20 free fermions in a polyomino of 13 squares

· A B C · ·
· D E F G H
I J K L M ·

A to M are unit squares. Spinless fermions fill the lowest 20 levels λₙ of the continuum −∇² in their union, which has hard walls. Bound each level and the total energy. Which level is sin πx sin πy?

Bounds are rounded outwards (lower ones down, upper ones up). Gaps and percentages come from the printed bounds.

With area 13, the Li–Yau bound on the sum is 2π×20²/13 ≥ 193.3. Cutting the region into rectangles, and freeing each side that isn't entirely wall, lowers every level. A rectangle's levels are π² times the sum of (half-waves/length)² along x and y:

piece | size | hard on | levels/π²
ABCDEFJKL | 3×3 | bottom, top | 0 + (1/3)² = 1/9; (1/3)² + (1/3)² = 2/9; 0 + (2/3)² = 4/9; (1/3)² + (2/3)² = 5/9; (2/3)² + (1/3)² = 5/9; (2/3)² + (2/3)² = 8/9; 0 + 1 = 1; (1/3)² + 1 = 10/9; 1 + (1/3)² = 10/9; (2/3)² + 1 = 13/9; 1 + (2/3)² = 13/9; 0 + (4/3)² = 16/9; (1/3)² + (4/3)² = 17/9; (4/3)² + (1/3)² = 17/9; 1 + 1 = 2; too high: (2/3)² + (4/3)² = 20/9
GM | 1×2 | bottom, top | 0 + (1/2)² = 1/4; 0 + 1 = 1; 1 + (1/2)² = 5/4; 1 + 1 = 2; too high: 0 + (3/2)² = 9/4
H | 1×1 | right, bottom, top | (1/2)² + 1 = 5/4; too high: (3/2)² + 1 = 13/4
I | 1×1 | left, bottom, top | (1/2)² + 1 = 5/4; too high: (3/2)² + 1 = 13/4

Hard partitions raise every level:

piece | size | levels/π²
ABCDEFJKL | 3×3 | (1/3)² + (1/3)² = 2/9; (1/3)² + (2/3)² = 5/9; (2/3)² + (1/3)² = 5/9; (2/3)² + (2/3)² = 8/9; (1/3)² + 1 = 10/9; 1 + (1/3)² = 10/9; (2/3)² + 1 = 13/9; 1 + (2/3)² = 13/9; (1/3)² + (4/3)² = 17/9; (4/3)² + (1/3)² = 17/9; 1 + 1 = 2; (2/3)² + (4/3)² = 20/9; (4/3)² + (2/3)² = 20/9; 1 + (4/3)² = 25/9; (4/3)² + 1 = 25/9; (1/3)² + (5/3)² = 26/9; (5/3)² + (1/3)² = 26/9; too high: (2/3)² + (5/3)² = 29/9
GM | 1×2 | 1 + (1/2)² = 5/4; 1 + 1 = 2; too high: 1 + (3/2)² = 13/4
H, I | 1×1 | 1 + 1 = 2; too high: 1 + 2² = 5

Crouzeix–Raviart levels μₙ on triangles of diameter at most h give 1/λₙ ≤ 1/μₙ + (0.1893h)² (Liu). This proves λ₂₅ ≥ 30.6, which lets the Lehmann–Goerisch method turn 24 piecewise polynomial Ritz functions into lower bounds. Level by level, there are four lower bounds and two upper ones:

n | ≥ cut | ≥ enclosing 6×3 box | ≥ Liu | ≥ Lehmann | ≤ Ritz | ≤ partitioned
1 | 1.09 | 1.37 | 1.91 | 1.9263 | 1.9264 | 2.20
2 | 2.19 | 2.19 | 3.95 | 3.9788 | 3.9790 | 5.49
3 | 2.46 | 3.56 | 5.26 | 5.2959 | 5.2960 | 5.49
4 | 4.38 | 4.66 | 6.54 | 6.5944 | 6.5946 | 8.78
5 | 5.48 | 5.48 | 8.08 | 8.1812 | 8.1813 | 10.97
6 | 5.48 | 5.48 | 10.00 | 10.1334 | 10.1335 | 10.97
7 | 8.77 | 6.85 | 10.41 | 10.5180 | 10.5181 | 12.34
8 | 9.86 | 7.95 | 11.59 | 11.7241 | 11.7242 | 14.26
9 | 9.86 | 8.77 | 12.34 | 12.5097 | 12.5098 | 14.26
10 | 10.96 | 10.14 | 13.58 | 13.7744 | 13.7746 | 18.65
11 | 10.96 | 10.96 | 14.86 | 15.0756 | 15.0758 | 18.65
12 | 12.33 | 10.96 | 15.81 | 16.0703 | 16.0705 | 19.74
13 | 12.33 | 11.24 | 17.44 | 17.7236 | 17.7239 | 19.74
14 | 12.33 | 12.33 | 18.29 | 18.5486 | 18.5495 | 19.74
15 | 14.25 | 14.25 | 19.35 | 19.7391 | 19.7393 | 19.74
16 | 14.25 | 14.25 | 20.20 | 20.6019 | 20.6029 | 21.94
17 | 17.54 | 14.53 | 20.96 | 21.3582 | 21.3593 | 21.94
18 | 18.64 | 16.72 | 22.32 | 22.8170 | 22.8188 | 27.42
19 | 18.64 | 17.82 | 24.12 | 24.6646 | 24.6676 | 27.42
20 | 19.73 | 17.82 | 25.08 | 25.6883 | 25.6924 | 28.52

Below, bracketing sums the cut and partitioned columns, and the finer Liu row and the last row sum theirs. The other rows are separate runs. Rows with a polynomial degree use Lehmann–Goerisch and Ritz, on meshes that are plain or graded towards the re-entrant corners. Liu's totals are compared with the last upper bound.

method | size | total ≥ | total ≤ | gap/upper | time
bracketing | 4 and 4 pieces | 211 | 329 | 36% | –
Liu, h = 0.50 | 294 edges | 227.2 | – | 21% | 90 ms
Liu, h = 0.13 | 4920 edges | 282.0 | – | 1.7% | 1.1 s
degree 2 | 87 functions | no bound, as Ritz value 24 is 36.87 | 316.9 | – | 10 ms
degree 3 | 208 functions | 260 | 290 | 10% | 40 ms
degree 3, graded | 514 functions | 269 | 289 | 6.9% | 70 ms
degree 5, graded | 2346 functions | 286.923 | 286.938 | 0.0052% | 0.3 s

The function sin πx sin πy vanishes on every grid line, so 2π² = 19.739… is an exact level. Only the enclosure of λ₁₅ contains it, so it is that level, and simple. It has 13 nodal domains, where Courant's theorem allows 15.